Choosing operators to bound an ionization energy: one C–N σ bond and one N–H σ bond of azetidine with its N–H9 bond stretched to 1.15 Å

Azetidine (C₃H₇N, SMILES C1CNC1, with its heavy atoms numbered from the left), with its N–H9 bond stretched from 1.01 to 1.15 Å. Bond lengths in Å: N–C4 1.47. We keep 4 electrons in 4 localized RHF/cc-pVDZ orbitals, and freeze the other 28. Filled in the mean field: 1 = σ(N–C4), 2 = σ(N–H9). Empty: 3 = σ*(N–H9), 4 = σ*(N–C4).

Let a_p and b_p remove an up and a down electron from orbital p, and E_pq = a_p†a_q + b_p†b_q. Then H = Σ h_pq E_pq + ½ Σ (pq|rs) (E_pq E_rs − δ_qr E_ps) is defined by these rounded integrals, with h_pq = h_qp and (pq|rs) = (qp|rs) = (rs|pq). Any others are set to zero. That can drop small repulsion integrals, apart from their mean field, which we add to h. With that and the rounding, this H is only a model of the active space. Energies are in millihartree.
h11 = −2424, h22 = −2299, h33 = −1491, h44 = −1392, h12 = −180, h13 = −36, h14 = −267, h23 = −280, h24 = −50, h34 = −36
(11|11) = 749, (11|22) = 457, (11|33) = 443, (11|44) = 663, (22|22) = 708, (22|33) = 645, (22|44) = 432, (33|33) = 645, (33|44) = 422, (44|44) = 651
(12|12) = 23, (13|13) = 20, (14|14) = 167, (23|23) = 172, (24|24) = 20, (34|34) = 20
(11|12) = 22, (11|13) = −6, (11|14) = 52, (11|23) = 124, (11|24) = 33, (11|34) = −2, (22|12) = 29, (22|13) = 28, (22|14) = 116, (22|23) = 50, (33|12) = 17, (33|13) = 20, (33|14) = 118, (33|23) = 23, (33|24) = −4, (33|34) = −6, (44|12) = 11, (44|13) = −9, (44|14) = 17, (44|23) = 120, (44|24) = 25, (44|34) = −7
(12|13) = 18, (12|14) = 16, (12|23) = 13, (12|24) = 17, (12|34) = 16, (13|14) = 5, (13|23) = −6, (13|24) = 13, (13|34) = 18, (14|23) = 58, (14|24) = −6, (14|34) = −9, (23|24) = 5, (23|34) = −11, (24|34) = 17

Let E₁ be the lowest energy of this finite-basis H for 4 electrons with total spin 0 (sector 1), and E₂ that for 3 electrons with total spin 1/2 (sector 2), in the same orbitals. To bound E₂ − E₁ we need both energies from both sides. ⟨H⟩ is linear in the moments γ_pq = ⟨E_pq⟩ and Γ(pq|rs) = ⟨E_pq E_rs⟩ − δ_qr γ_ps, the spin-free one- and two-electron reduced density matrices (RDMs). As H is real, we can take the state to be real, with γ_pq = γ_qp and Γ(pq|rs) = Γ(rs|pq) = Γ(qp|sr). Minimizing ⟨H⟩ over all values of the moments that meet a chosen set of necessary conditions is a semidefinite program, and gives a lower bound (the variational 2-RDM method, or bootstrap).

Our operators are the excitations E_pq, the triplet excitations M_pq = √6 b_p†a_q, the singlet pairs S_pq = b_q a_p + b_p a_q, the triplet pairs T_pq = √6 a_q a_p, the hole pairs S† and T†, and c_p = √2 a_p and c†. The square roots only clear fractions. Averaging a state over all directions of its spin leaves γ and Γ unchanged, so we always do so, for trial states too. Then γ and Γ determine the averages of our operators' products. Normal ordering gives
⟨M_pq†M_rs⟩ = 3δ_pr γ_qs − Γ(qp|rs) − 2Γ(qs|rp)
⟨S_pq†S_rs⟩ = Γ(pr|qs) + Γ(ps|qr)
⟨T_pq†T_rs⟩ = Γ(pr|qs) − Γ(ps|qr)
For holes, add 2δ_pq w_rs + 2δ_rs w_pq − δ_ps w_rq − δ_rq w_ps to each Γ(pq|rs), where w = δ − γ.

The N-representability conditions that we impose are:
- Sum rules, two for the number of electrons and one for the total spin: in sector 1, Σ γ_pp = 4, Σ_r Γ(pq|rr) = 3γ_pq and Σ_r Γ(pr|rq) = 0, and in sector 2, Σ γ_pp = 3, Σ_r Γ(pq|rr) = 2γ_pq and Σ Γ(pq|qp) = 0.
- Box bounds: 0 ≤ γ_pp ≤ 2, 0 ≤ Γ(pp|qq) ≤ 4, and any other γ is within ±1 and Γ within ±2.
- ⟨A†A⟩ ≥ 0 for each single operator A above.
- The square O†O has ⟨O†O⟩ ≥ 0 for every real combination O of the operators in a chosen basis, so that their moment matrix ⟨A†B⟩ is positive semidefinite. It has a block for each type of operator, and the constant 1 counts as type E. Complete blocks give the P (S, T), Q (S†, T†) and G (E, M) conditions.

This H is small enough to diagonalize, so we do that first. To make a trial state for each sector, we take the main kets of its exact lowest state, and optimize and round their amplitudes. Each trial state, which we don't normalize, gives an upper bound. In its kets, pq creates the singlet pair a_p†b_q† + a_q†b_p†, pp creates a_p†b_p†, and a lone p creates a_p†.
ψ₁ = 500|11 22⟩ − 56|11 33⟩ − 44|22 44⟩ − 8|14 23⟩ + 6|33 44⟩ − 5|12 33⟩ + 5|12 34⟩ − 4|11 44⟩ − 4|12 44⟩ − 4|22 33⟩ − 2|11 34⟩
Its energy is U₁ ≈ −6246.174, and its correlation energy, counted from its first ket, is 39. The orbitals hold 1.98, 1.97, 0.03 and 0.02 electrons.

ψ₂ = 100|11 2⟩ − 74|22 1⟩ + 8|14 2⟩ − 7|23 1⟩ − 7|44 2⟩ + 6|33 1⟩ + 4|11 3⟩ − 3|14 3⟩ − 2|11 4⟩ + 2|22 3⟩ − 2|22 4⟩ + 2|23 4⟩ − |13 4⟩ − |44 3⟩
Its energy is U₂ ≈ −5635.741, and its correlation energy, counted from the determinant of its most occupied natural orbitals, is 17.3. The orbitals hold 1.63, 1.34, 0.01 and 0.02 electrons. We also solve each sector with complete blocks beforehand, and use those bounds and the exact energies to decide when to stop.

Each sector's gap is its U minus its lower bound, a gain is a rise of that bound, and the window on E₂ − E₁ is the sum of the two gaps. We use one basis for both sectors. We start with the operators that come nearest to annihilating ψ₁:
Block E: all but the constant, E11, E22, E31, E32, E41 and E42
Block M: all but M31, M32, M41 and M42
Block S: all but S11, S12 and S22
Block S†: all but S33†, S34† and S44†
Block T: all but T12
Block T†: all but T34†
Block c: c3, c4
Block c†: c1†, c2†
The bounds are then −7339 and −6761.

At each step we look for single operators or groups of up to three that would rule out either sector's minimizer, and shortlist them by cheap estimates that use the trial states. We try each candidate by solving both sectors again, and keep the one that narrows the window most per operator. Those that we show or work through are picked afterwards: the winner, the best for each sector alone, and a sample that favours the better ones. We give each with the lowest eigenvalue that its block would have at each sector's minimizer. It can gain only where that is negative. Choices are made before rounding, and ties or very near ties are broken arbitrarily. Gains, losses and computed bounds follow from the rounded gaps, so a very small gain or loss shows as zero. Moments, matrix entries, weights and other diagnostics are each rounded from unrounded values, so they can disagree in the last digits, or show as zero when small. Numbers are computed in floating point unless they are called proved. Proved bounds are rounded outwards, and their differences come from the printed numbers. By the minimizer we mean the optimal moments, taken near their analytic centre if they aren't unique.

The dual solution is a certificate: it writes ⟨H⟩ as the bound plus nonnegative terms, such as weighted squares. A term's slack is its value in ψ, so the slacks add up to the gap and show where the bound, or ψ, falls short. In a tight certificate, an operator's square can therefore have a large weight only if the operator nearly annihilates ψ. A certificate's split into squares isn't unique, so squares that we quote in different places can come from different splits.

Step 1. The gaps are 1093 and 1125. We try 16 candidates, and show 5.
Sector 1. Terms with most slack, taking at most one from each block: 172(2 + Γ(23|23)) has 306; 167(2 + Γ(14|14)) has 305; 116(2 + Γ(14|23)) has 222.
Sector 1. The off-diagonal moments that lower the minimizer's energy most, relative to ψ₁, are Γ(23|23) = −2 (−0.22 in ψ₁; coefficient 172 in ⟨H⟩, counting every term with this moment), Γ(14|14) = −2 (−0.17 in ψ₁; coefficient 167 in ⟨H⟩) and Γ(14|23) = −2 (−0.08 in ψ₁; coefficient 116 in ⟨H⟩).
Sector 2. Slack in each block or other part of the certificate, leaving out any that rounds to zero: box bounds 1100, E 11, M 9, S 1, S† 3, T 1.
Sector 2. Terms with most slack: 172(2 + Γ(23|23)) has 334; 167(2 + Γ(14|14)) has 319; 116(2 + Γ(14|23)) has 226.
The minimizer in sector 2 has Γ(14|24) = 2 (−0.03 in ψ₂; coefficient −12 in ⟨H⟩) and Γ(13|24) = −2 (0.02 in ψ₂; coefficient 26 in ⟨H⟩). For A = M41, B = M23 and C = M24,
⟨A†A⟩ = 3γ11 − 2Γ(11|44) − Γ(14|41) = 4.88
⟨A†B⟩ = −2Γ(13|24) − Γ(14|23) = 6, ⟨B†B⟩ = 3γ33 − 2Γ(22|33) − Γ(23|32) = 0.05
⟨A†C⟩ = −3Γ(14|24) = −6, ⟨B†C⟩ = 3γ34 − 2Γ(22|34) − Γ(23|42) = 0.02, ⟨C†C⟩ = 3γ44 − 2Γ(22|44) − Γ(24|42) = 0.06
So O = A − 0.9B + 0.9C has ⟨O†O⟩ = −17, against 5.0 in ψ₂.
add | eigenvalue in sector 1 | in sector 2 | gain in sector 1 | in sector 2
E32 | −3.2 | −3.4 | 579 | 584
E42 | −3.1 | −3.4 | 135 | 134
M41 | −10 | −10 | 441 | 435
S22 | −5.2 | −6.3 | 382 | 400
S44† | −5.2 | −5.2 | 382 | 356
We keep E32, which moves an electron from σ(N–H9) to σ*(N–H9). The new certificate in sector 2 has E32 in the square of E23 + 0.67 E14 + 0.3 E32 + 0.18 E44 + …, with weight 284, and its cross terms with E32 supply all of the coefficient 172 of Γ(23|23) in ⟨H⟩.

Step 2. The gaps are 514 and 541. We try 14 candidates, and show 7.
Sector 1. Terms with most slack: 167(2 + Γ(14|14)) has 305.
The minimizer in sector 2 has Γ(14|24) = 2 (−0.03 in ψ₂; coefficient −12 in ⟨H⟩) and Γ(14|14) = −2 (−0.09 in ψ₂; coefficient 167 in ⟨H⟩). For A = M41, B = M14 and C = M24,
⟨A†A⟩ = 3γ11 − 2Γ(11|44) − Γ(14|41) = 4.66
⟨A†B⟩ = −3Γ(14|14) = 6, ⟨B†B⟩ = 3γ44 − 2Γ(11|44) − Γ(14|41) = 0.07
⟨A†C⟩ = −3Γ(14|24) = −6, ⟨B†C⟩ = −2Γ(12|44) − Γ(14|42) = 0.00, ⟨C†C⟩ = 3γ44 − 2Γ(22|44) − Γ(24|42) = 0.09
So O = A − 0.9B + 0.9C has ⟨O†O⟩ = −17, against 4.6 in ψ₂.
add | eigenvalue 1 | eigenvalue 2 | gain 1 | gain 2
M31 | −6.4 | −6.7 | 115 | 120
M32 | −2.3 | −2.7 | 57 | 60
M41 | −8.6 | −9.1 | 386 | 406
M42 | −6.3 | −7.0 | 118 | 117
S11 | −5.2 | −5.9 | 362 | 389
S22 | −2.6 | −3.4 | 51 | 59
T12 | −0.52 | −1.0 | 42 | 47
We keep M41, which moves an electron from σ(N–C4) to σ*(N–C4) and flips its spin. The new certificate in sector 2 has M41 in the square of M14 + 0.51 M44 − 0.24 M41 + 0.23 M23 + …, with weight 114, and its cross terms with M41 supply all of the coefficient 167 of Γ(14|14) in ⟨H⟩.

Step 3. The gaps are 128.3 and 135.1. We try 15 candidates, and show 6.
Sector 2. Terms with most slack: 20(2 + Γ(13|13)) has 40; 20(2 + Γ(24|24)) has 40.
The minimizer in sector 2 has Γ(13|13) = −2 (0.00 in ψ₂; coefficient 20 in ⟨H⟩), γ11 = 1.53, γ33 = 0.07, Γ(11|33) = 0.08 and Γ(13|31) = −0.02. For O = M13 − 0.7 M31,
⟨O†O⟩ = [3γ33 − 2Γ(11|33) − Γ(13|31)] + 0.49[3γ11 − 2Γ(11|33) − Γ(13|31)] + 4.2Γ(13|13) = 0.07 + 2.18 − 8.40 = −6.15, against 2.4 in ψ₂.
add | eigenvalue 1 | eigenvalue 2 | gain 1 | gain 2
E11 | −0.0013 | −0.082 | 0.1 | 7.0
M31 | −3.9 | −4.2 | 53.9 | 48.7
M42 | −3.9 | −4.5 | 54.6 | 45.8
S12 | −0.11 | −0.14 | 8.9 | 7.9
S22 | −2.6 | −3.4 | 55.0 | 64.3
S33† | −2.6 | −2.6 | 57.1 | 44.9
We keep S22, which takes a singlet pair from σ(N–H9). The new certificate in sector 2 has S22 in the square of S23 − 0.75 S33 − 0.24 S22 − 0.1 S44 + …, with weight 209, and its cross terms with S22 supply all of the coefficient 20 of Γ(24|24) in ⟨H⟩.

Step 4. The gaps are 73.3 and 70.8. We try 15 candidates, and show 9.
Sector 1. Terms with most slack: 20(2 + Γ(13|13)) has 40; the square of E14 + 0.6 E23 + 0.24 E32 + 0.14 E24 + … with weight 214 has 13; the square of M14 + 0.25 M23 − 0.18 M41 − 0.12 M21 + … with weight 150 has 8.
Sector 1. Off the diagonal, the energy is lowered most by Γ(13|13) = −2 (−0.02 in ψ₁; coefficient 20 in ⟨H⟩), Γ(14|23) = −0.29 (−0.08 in ψ₁; coefficient 116 in ⟨H⟩), Γ(14|14) = −0.30 (−0.17 in ψ₁; coefficient 167 in ⟨H⟩) and Γ(23|23) = −0.29 (−0.22 in ψ₁; coefficient 172 in ⟨H⟩).
The minimizer in sector 2 has Γ(13|13) = −2 (0.00 in ψ₂; coefficient 20 in ⟨H⟩), γ11 = 1.57, γ33 = 0.03, Γ(11|33) = 0.03 and Γ(13|31) = 0.00. For O = M13 − 0.7 M31,
⟨O†O⟩ = [3γ33 − 2Γ(11|33) − Γ(13|31)] + 0.49[3γ11 − 2Γ(11|33) − Γ(13|31)] + 4.2Γ(13|13) = 0.03 + 2.28 − 8.40 = −6.09, against 2.4 in ψ₂.
add | eigenvalue 1 | eigenvalue 2 | gain 1 | gain 2
E11 | −0.00043 | −0.049 | 0.1 | 3.1
E31 | −1.3 | −1.4 | 40.5 | 38.0
E41 | −0.079 | −0.054 | 16.6 | 10.9
M31 | −3.8 | −4.1 | 49.7 | 46.4
M32 | −0.17 | −0.043 | 5.5 | 1.3
M42 | −0.11 | −0.10 | 7.6 | 4.6
S11 | −2.5 | −3.0 | 41.1 | 49.1
S34†, S44† | −0.092 | −0.032 | 12.7 | 1.3
S44† | −0.091 | −0.017 | 10.0 | 0.7
We keep M31, which moves an electron from σ(N–C4) to σ*(N–H9) and flips its spin.

Step 5. The gaps are 23.59 and 24.41. We try 20 candidates, and show 6.
The minimizer in sector 2 has Γ(14|14) = −0.21 (−0.09 in ψ₂; coefficient 167 in ⟨H⟩), Γ(14|24) = 0.04 (−0.03 in ψ₂; coefficient −12 in ⟨H⟩), Γ(11|11) = 1.20, Γ(11|12) = 0.46, Γ(11|22) = 1.95, Γ(12|21) = −0.95 and Γ(44|44) = 0.015. For O = S44 + 0.3 S11 − 0.3 S12,
⟨O†O⟩ = 2Γ(44|44) + 0.18Γ(11|11) + 0.09[Γ(11|22) + Γ(12|21)] + 1.2Γ(14|14) − 1.2Γ(14|24) − 0.36Γ(11|12) = 0.030 + 0.216 + 0.090 − 0.252 − 0.048 − 0.166 = −0.130, against 0.093 in ψ₂.
add | eigenvalue 1 | eigenvalue 2 | gain 1 | gain 2
1, E41, E42 | −0.065 | −0.072 | 11.62 | 11.98
E31 | −0.00059 | −0.012 | 0.11 | 1.05
E41 | −0.063 | −0.044 | 9.87 | 7.23
S11, S12 | −0.037 | −0.30 | 2.87 | 14.94
T12 | −0.000053 | −0.014 | 0.01 | 0.45
T34† | −0.000053 | 0.019 | 0.01 | 0.00
We keep E41, which moves an electron from σ(N–C4) to σ*(N–C4). To see why E14 and E41 go together, note that E14|22 44⟩ = E41|11 22⟩. These kets have amplitudes −44 and 500 in ψ₁, so they cancel in E14 + 0.088 E41. Its square averages to 0.0036 in ψ₁, against 0.019 for E14 alone. The new certificate in sector 1 has E41 in the square of E14 + 0.71 E23 + 0.16 E34 + 0.15 E41 + …, with weight 179, and its cross terms with E41 supply 38 of the coefficient 116 of Γ(14|23) in ⟨H⟩.

Step 6. The gaps are 13.72 and 17.18. We try 18 candidates, and show 8.
The minimizer in sector 2 has Γ(14|24) = 0.039 (−0.03 in ψ₂; coefficient −12 in ⟨H⟩), Γ(14|14) = −0.16 (−0.09 in ψ₂; coefficient 167 in ⟨H⟩), Γ(11|11) = 1.22, Γ(11|12) = 0.46, Γ(11|22) = 1.96, Γ(12|21) = −0.96 and Γ(44|44) = 0.013. For O = S44 − 0.3 S12 + 0.2 S11,
⟨O†O⟩ = 2Γ(44|44) + 0.09[Γ(11|22) + Γ(12|21)] + 0.08Γ(11|11) − 1.2Γ(14|24) + 0.8Γ(14|14) − 0.24Γ(11|12) = 0.026 + 0.090 + 0.098 − 0.047 − 0.128 − 0.110 = −0.071, against 0.058 in ψ₂.
add | eigenvalue 1 | eigenvalue 2 | gain 1 | gain 2
E11, E22 | −0.030 | −0.046 | 5.02 | 6.26
E42 | −0.023 | −0.011 | 1.48 | 2.20
M32 | −0.089 | −0.028 | 2.60 | 0.59
S11 | −0.038 | −0.044 | 1.67 | 4.09
S11, S12 | −0.044 | −0.27 | 5.89 | 11.43
S12 | −0.030 | −0.11 | 1.73 | 4.88
S33† | −0.057 | −0.012 | 5.52 | 0.78
S33†, S44† | −0.11 | −0.023 | 7.31 | 1.36
We keep S11 and S12. Note that S12|22 1⟩ = −0.5 S11|11 2⟩. These kets have amplitudes −74 and 100 in ψ₂, so they cancel in S12 − 0.37 S11. Its square averages to 0.64 in ψ₂, against 1.0 for S12 alone. The new certificate in sector 2 has S11 in the square of S14 − 0.69 S44 + 0.44 S12 − 0.3 S11 + …, with weight 95, and its cross terms with S11 supply 79 of the coefficient 167 of Γ(14|14) in ⟨H⟩.

Step 7. The gaps are 7.83 and 5.75. We try 18 candidates, and show 7.
Sector 2. Terms with most slack: the square of M23 − 0.9 M33 + 0.69 M14 + 0.6 M24 + … with weight 48 has 1.3; the square of S11† + 0.54 S22† − 0.37 S12† − 0.22 S24† + … with weight 60 has 1.1; the square of E14 + 0.53 E13 + 0.52 E23 − 0.3 E12 + … with weight 222 has 0.9.
The minimizer in sector 1 has Γ(22|22) = 1.944 (1.970 in ψ₁), γ22 = 1.967, γ33 = 0.03, Γ(23|23) = −0.24 and Γ(33|33) = 0.03. For O = S22† + 0.1 S33†,
⟨O†O⟩ = [4 − 4γ22 + 2Γ(22|22)] + 0.01[4 − 4γ33 + 2Γ(33|33)] + 0.4Γ(23|23) = 0.020 + 0.039 − 0.096 = −0.037, against 0.0010 in ψ₁.
add | eigenvalue 1 | eigenvalue 2 | gain 1 | gain 2
1 | −0.0012 | −0.011 | 0.12 | 1.29
1, E22 | −0.0048 | −0.012 | 4.19 | 1.82
E11, E22 | −0.028 | −0.014 | 4.19 | 1.82
S33† | −0.042 | −0.0030 | 3.49 | 0.17
S33†, S34† | −0.043 | −0.0053 | 3.68 | 0.31
S33†, S34†, S44† | −0.061 | −0.012 | 4.54 | 1.01
S34† | −0.00017 | −0.0011 | 0.00 | 0.05
We keep S33†, which puts a singlet pair into σ*(N–H9). Note that S22†|11 33⟩ = S33†|11 22⟩. These kets have amplitudes −56 and 500 in ψ₁, so they cancel in S22† + 0.11 S33†. Its square averages to 0.00042 in ψ₁, against 0.050 for S22† alone. The new certificate in sector 1 has S33† in the square of S22† − 0.28 S23† + 0.12 S33† + 0.09 S11† + …, with weight 145, and its cross terms with S33† supply 68 of the coefficient 172 of Γ(23|23) in ⟨H⟩.

Step 8. The gaps are 4.34 and 5.58. We try 15 candidates, and show 8.
Sector 1. Slack by part: E 0.80, M 1.21, S 1.11, S† 0.78, T 0.22, T† 0.22.
Sector 1. Terms with most slack: the square of S34 + 0.08 S12 + 0.08 S13 + 0.05 S23 + … with weight 148 has 0.7; the square of M22 + 0.84 M11 − 0.54 M12 + 0.47 M14 + … with weight 25 has 0.6; the square of S23† − 0.18 S22† + 0.16 S14† + 0.11 S13† + … with weight 165 has 0.6.
The minimizer in sector 2 has Γ(14|23) = −0.09 (−0.05 in ψ₂; coefficient 116 in ⟨H⟩) and Γ(13|24) = 0.051 (0.016 in ψ₂; coefficient 26 in ⟨H⟩). For A = T34 and B = T12,
⟨A†A⟩ = Γ(33|44) − Γ(34|43) = 0.0016
⟨A†B⟩ = Γ(13|24) − Γ(14|23) = 0.143, ⟨B†B⟩ = Γ(11|22) − Γ(12|21) = 2.95
So O = A − 0.05B has ⟨O†O⟩ = −0.0053, against 0.0023 in ψ₂.
add | eigenvalue 1 | eigenvalue 2 | gain 1 | gain 2
1 | −0.00087 | −0.010 | 0.08 | 1.30
1, E11 | −0.0030 | −0.013 | 1.21 | 1.75
1, E22 | −0.0032 | −0.011 | 1.21 | 1.75
E42 | −0.00045 | −0.0019 | 0.04 | 0.17
S34† | −0.0027 | −0.0028 | 0.19 | 0.14
S44† | −0.023 | −0.0070 | 0.97 | 0.54
T12 | −0.0013 | −0.0087 | 0.09 | 0.51
T34† | −0.0013 | 0.012 | 0.09 | 0.00
We keep S44†, which puts a singlet pair into σ*(N–C4). Note that S11†|22 44⟩ = S44†|11 22⟩. These kets have amplitudes −44 and 500 in ψ₁, so they cancel in S11† + 0.088 S44†. Its square averages to 0.00028 in ψ₁, against 0.031 for S11† alone. The new certificate in sector 1 has S44† in the square of S11† + 0.32 S22† − 0.27 S14† + 0.1 S44† + …, with weight 63, and its cross terms with S44† supply 25 of the coefficient 167 of Γ(14|14) in ⟨H⟩.

Step 9. The gaps are 3.37 and 5.04. We try 13 candidates, and show 6.
The minimizer in sector 2 has Γ(14|23) = −0.09 (−0.05 in ψ₂; coefficient 116 in ⟨H⟩) and Γ(13|24) = 0.044 (0.016 in ψ₂; coefficient 26 in ⟨H⟩). For A = T34 and B = T12,
⟨A†A⟩ = Γ(33|44) − Γ(34|43) = 0.0017
⟨A†B⟩ = Γ(13|24) − Γ(14|23) = 0.131, ⟨B†B⟩ = Γ(11|22) − Γ(12|21) = 2.96
So O = A − 0.04B has ⟨O†O⟩ = −0.0040, against 0.0010 in ψ₂.
add | eigenvalue 1 | eigenvalue 2 | gain 1 | gain 2
1 | −0.00061 | −0.0089 | 0.07 | 1.12
E11, E22, E42 | −0.0031 | −0.011 | 0.79 | 1.61
E22 | −0.00062 | −0.0088 | 0.07 | 0.98
E31 | −0.00030 | −0.0019 | 0.04 | 0.16
M32 | −0.043 | −0.0047 | 0.95 | 0.28
T12 | −0.0011 | −0.0072 | 0.09 | 0.47
We keep M32, which moves an electron from σ(N–H9) to σ*(N–H9) and flips its spin. Note that M23|11 33⟩ = −M32|11 22⟩. These kets have amplitudes −56 and 500 in ψ₁, so they cancel in M23 − 0.11 M32. Its square averages to 0.0013 in ψ₁, against 0.076 for M23 alone. The new certificate in sector 1 has M32 in the square of M14 + 0.83 M23 + 0.33 M24 − 0.11 M32 + …, with weight 25, and its cross terms with M32 supply 11 of the coefficient 26 of Γ(13|24) in ⟨H⟩.

Step 10. The gaps are 2.421 and 4.76. We try 11 candidates, and show 7.
Sector 2. Slack by part: E 0.73, M 1.56, S 0.82, S† 0.97, T 0.68.
Sector 2. Off the diagonal, the energy is lowered most by γ14 = 0.109 (0.101 in ψ₂; coefficient −534 in ⟨H⟩), Γ(14|23) = −0.082 (−0.051 in ψ₂; coefficient 116 in ⟨H⟩), Γ(11|23) = 0.095 (0.108 in ψ₂; coefficient 248 in ⟨H⟩) and Γ(11|24) = −0.009 (0.010 in ψ₂; coefficient 66 in ⟨H⟩).
The minimizer in sector 2 has Γ(14|23) = −0.082 (−0.051 in ψ₂; coefficient 116 in ⟨H⟩) and Γ(13|24) = 0.038 (0.016 in ψ₂; coefficient 26 in ⟨H⟩). For A = T14, B = T34 and C = T12,
⟨A†A⟩ = Γ(11|44) − Γ(14|41) = 0
⟨A†B⟩ = Γ(13|44) − Γ(14|43) = −0.0001, ⟨B†B⟩ = Γ(33|44) − Γ(34|43) = 0.003
⟨A†C⟩ = Γ(11|24) − Γ(12|41) = −0.069, ⟨B†C⟩ = Γ(13|24) − Γ(14|23) = 0.120, ⟨C†C⟩ = Γ(11|22) − Γ(12|21) = 2.96
So O = A − B + 0.06C has ⟨O†O⟩ = −0.0088, against 0.0020 in ψ₂.
add | eigenvalue 1 | eigenvalue 2 | gain 1 | gain 2
1 | −0.0017 | −0.0071 | 0.165 | 0.94
E11, E22 | −0.0031 | −0.0087 | 1.190 | 1.25
E22 | −0.0017 | −0.0072 | 0.165 | 0.77
E31 | −0.00057 | −0.0013 | 0.095 | 0.09
M42 | −0.0025 | −0.0047 | 0.032 | 0.41
S34† | −0.0019 | −0.0039 | 0.069 | 0.17
T12 | −0.00086 | −0.0058 | 0.049 | 0.36
We keep E11 and E22.

With 12 operators added, the gaps are 1.231 and 3.51. We stop here, because little is left to gain in this way. Complete blocks would leave 0.983 and 2.843.

The sum-of-squares certificate for the conditions that we chose, rounded to rational numbers and verified in exact arithmetic, proves E₁ ≥ −6247.405. These are some of its main squares:
weight | operator | slack
471 | E14 + 0.17 E23 + 0.1 E41 + 0.09 E13 + … | 0.16
378 | E23 + 0.12 E32 + 0.1 E24 − 0.09 E13 + … | 0.21
93 | E11 − E22 − 0.95 E33 + 0.94 E44 + … | 0.42
71 | M23 + 0.83 M33 + 0.73 M22 − 0.12 M32 + … | 0.13
Since E14 takes an electron from the nearly empty σ*(N–C4), it nearly annihilates ψ₁, and its square averages to only 0.019 there.

The sum-of-squares certificate for the conditions that we chose, rounded to rational numbers and verified in exact arithmetic, proves E₂ ≥ −5639.26. These are some of its main squares:
weight | operator | slack
311 | E14 + 0.43 E23 + 0.26 E13 + 0.25 E24 + … | 0.47
273 | S23 − 0.45 S33 − 0.2 S22 − 0.19 S24 + … | 0.13
117 | S44 − 0.62 S14 + 0.25 S24 + 0.18 S11 + … | 0.09
48 | E22 + 0.92 E12 − 0.88 E21 − 0.85 E11 + … | 0.22
Since E14 takes an electron from the nearly empty σ*(N–C4), it nearly annihilates ψ₂, and its square averages to only 0.025 there.

With the trial states, we have proved −6247.41 ≤ E₁ ≤ −6246.17 and −5639.26 ≤ E₂ ≤ −5635.74, and so 606.91 ≤ E₂ − E₁ ≤ 611.67. In particular, sector 1 is the lower. This holds for this rounded H, and is not a bound for the real molecule. Our earlier diagonalization gave E₂ − E₁ ≈ 610.16.